Exactly solvable pieces for the spin-1 Heisenberg model on a six-coordinated trigonal net, J = (1, 1, 1/4)

Spins 1 sit on an infinite six-coordinated trigonal net. Its 3D cell has three sites (A1 to A3), and A1(1,0,−1) is A1 shifted by (1,0,−1) cells. Each cell's nine bonds form three symmetry classes:
class 1, J₁ = 1: A1–A1(1,0,−1), A2–A2(0,1,−1), A3–A3(1,−1,0) (making chains)
class 2, J₂ = 1: A1–A2, A1–A3(−1,−1,−1), A2–A3 (making chains)
class 3, J₃ = 1/4: A1–A1(1,0,0), A2–A2(0,0,1), A3–A3(0,1,0) (making chains)
H = Σ J Sᵢ·Sⱼ counts each bond once, with ħ = 1. Bound the ground-state energy per site, e.

Decimal bounds are rounded outwards (lower ones down, upper ones up). Gaps and percentages come from the printed numbers.

Let cₖ be the mean of ⟨S·S⟩ over class k. The classes have 1, 1 and 1 bonds per site, so e = c₁ + c₂ + (1/4)c₃. An operator inequality on a small piece, averaged over its symmetry copies, constrains c₁, c₂ and c₃ in any state. Minimizing e under such constraints gives a lower bound. A piece's sites are numbered as listed, and a sum of spins shares its letter with its quantum number.

Single bonds allow −2 ≤ c₁, c₂, c₃ ≤ 1, so e ≥ −9/2, with the optimum c = (−2, −2, −2).

Stars.
(a) On the four-arm star {A1, A2, A1(1,0,−1), A1(−1,0,1), A3(−1,−1,−1)}, K = S₂+S₃+S₄+S₅ and T = S₁+K give S₁·K = (1/2)T(T+1) − (1/2)K(K+1) − 1, with minimum −5 at (K, T) = (4, 3) (next −4 at (3, 2), then −3 at (2, 1)). Its bonds 1–3, 1–4 (class 1) and 1–2, 1–5 (class 2) give 2c₁ + 2c₂ ≥ −5, which the last optimum's −8 violates.
(b) On the six-arm star {A1, A2, A1(1,0,0), A1(−1,0,0), A1(1,0,−1), A1(−1,0,1), A3(−1,−1,−1)}, K = S₂+…+S₇ and T = S₁+K give S₁·K = (1/2)T(T+1) − (1/2)K(K+1) − 1, with minimum −7 at (K, T) = (6, 5) (next −6 at (5, 4), then −5 at (4, 3)). Its bonds 1–5, 1–6 (class 1), 1–2, 1–7 (class 2) and 1–3, 1–4 (class 3) give 2c₁ + 2c₂ + 2c₃ ≥ −7, which the last optimum's −12 violates.
By (a) and (b), e = (3/8)(2c₁ + 2c₂) + (1/8)(2c₁ + 2c₂ + 2c₃) ≥ −15/8 − 7/8 = −11/4, now at c = (−3/2, −1, −1).

Complete multipartite pieces.
(c) On the square {A1, A1(0,0,1), A1(1,0,0), A1(−1,0,1)} (opposite corners first), K = S₁+S₂, L = S₃+S₄ and T = K+L give K·L = (1/2)T(T+1) − (1/2)L(L+1) − (1/2)K(K+1), with minimum −6 at (K, L, T) = (2, 2, 0) (next −5 at (2, 2, 1)). Its bonds 1–4, 2–3 (class 1) and 1–3, 2–4 (class 3) give 2c₁ + 2c₃ ≥ −6, which the last optimum's −5 satisfies.
They gain nothing, as c = (−3/2, −1, −1) still satisfies the one inequality kept for these pieces.

Trial states give upper bounds.
Point the spins in a plane, with A1 at 0°, A2 at 180°, A3 at 0°, and turn them by 70°, 180° and 290° per cell along the three axes. Then c₁ = (2/3)cos 110° + (1/3)cos 140°, c₂ = cos 180° and c₃ = (2/3)cos 70° + (1/3)cos 180°, so e ≤ −1.5096.
Put A2 down and A1 and A3 up, reversing with each step along the third axis. Then 2 of 3, 3 of 3 and 1 of 3 bonds are antiparallel, so c = (−1/3, −1, 1/3) and e ≤ −5/4 = −1.25.
On each antiparallel bond of class 1 or 2, with i up and j down, now apply exp(−2iθ SˣᵢSʸⱼ), and write s = sin θ, u = cos θ. These gates commute, and a partner of spin S shortens a site's mean spin by u^(2S). Summing 2S over a site's partners gives m = 8 (A1, A2) and 4 (A3). With g = uᵐ⁻¹, a gated bond's ⟨S·S⟩ is multiplied by gᵢgⱼ + s(gᵢ + gⱼ), and any other's by u^(2S) for each partner that its ends don't share:
  c₁ = (1/3)u⁸ − (2/3)u¹⁴ − (4/3)su⁷
  c₂ = −(2/3)u¹⁰ − (1/3)u¹⁴ − (2/3)su³ − (4/3)su⁷
  c₃ = (1/3)u⁸
At s = 0.17, c ≈ (−0.45106, −1.16023, 0.29644) and e ≤ −1.5371.

Each row keeps the pieces above it, except in the last column. Gaps run from the exact fractions above to the −1.5371 of the gated state, relative to its magnitude.
pieces added | inequalities kept for these pieces (the strongest for each left side) | e ≥ | gap | e ≥ from these and single bonds
single bonds | 6 | −4.5000 | 193% | −4.5000
stars | 16 | −2.7500 | 79% | −2.7500
complete multipartite pieces | 1 | −2.7500 | 79% | −4.2500
The last column also rests on:
  for complete multipartite pieces, e = (3/4)c₁ + c₂ + (1/8)(2c₁ + 2c₃) ≥ −3/2 − 2 − 3/4 = −17/4
Of the inequalities kept in all rows together, 14 aren't printed above, as no bound in the table needs them.

So −2.7500 ≤ e ≤ −1.5371. The gated state leaves slack 1.7774 in (a) and 4.3703 in (b). Multiplied by 3/8 and 1/8, that is 55% and 45% of the gap of 1.2129. With e ≤ −1.5371, the inequalities above force c₁ ≤ 0.963; c₂ ≤ 0.713.

Varying J₃ alone also uses:
  2c₂ + 2c₃ ≥ −5, from equal weights on the four-arm star {A1, A2, A1(1,0,0), A1(−1,0,0), A3(−1,−1,−1)}
  2c₁ + 2c₃ ≥ −5, from equal weights on the four-arm star {A1, A1(1,0,0), A1(−1,0,0), A1(1,0,−1), A1(−1,0,1)}
The bound is then a broken line:
J₃ | optimal c | e ≥
0 to 1 | (−1, −3/2, −1) | −5/2 − J₃
1 to 2 | (−1, −1, −3/2) | −2 − (3/2)J₃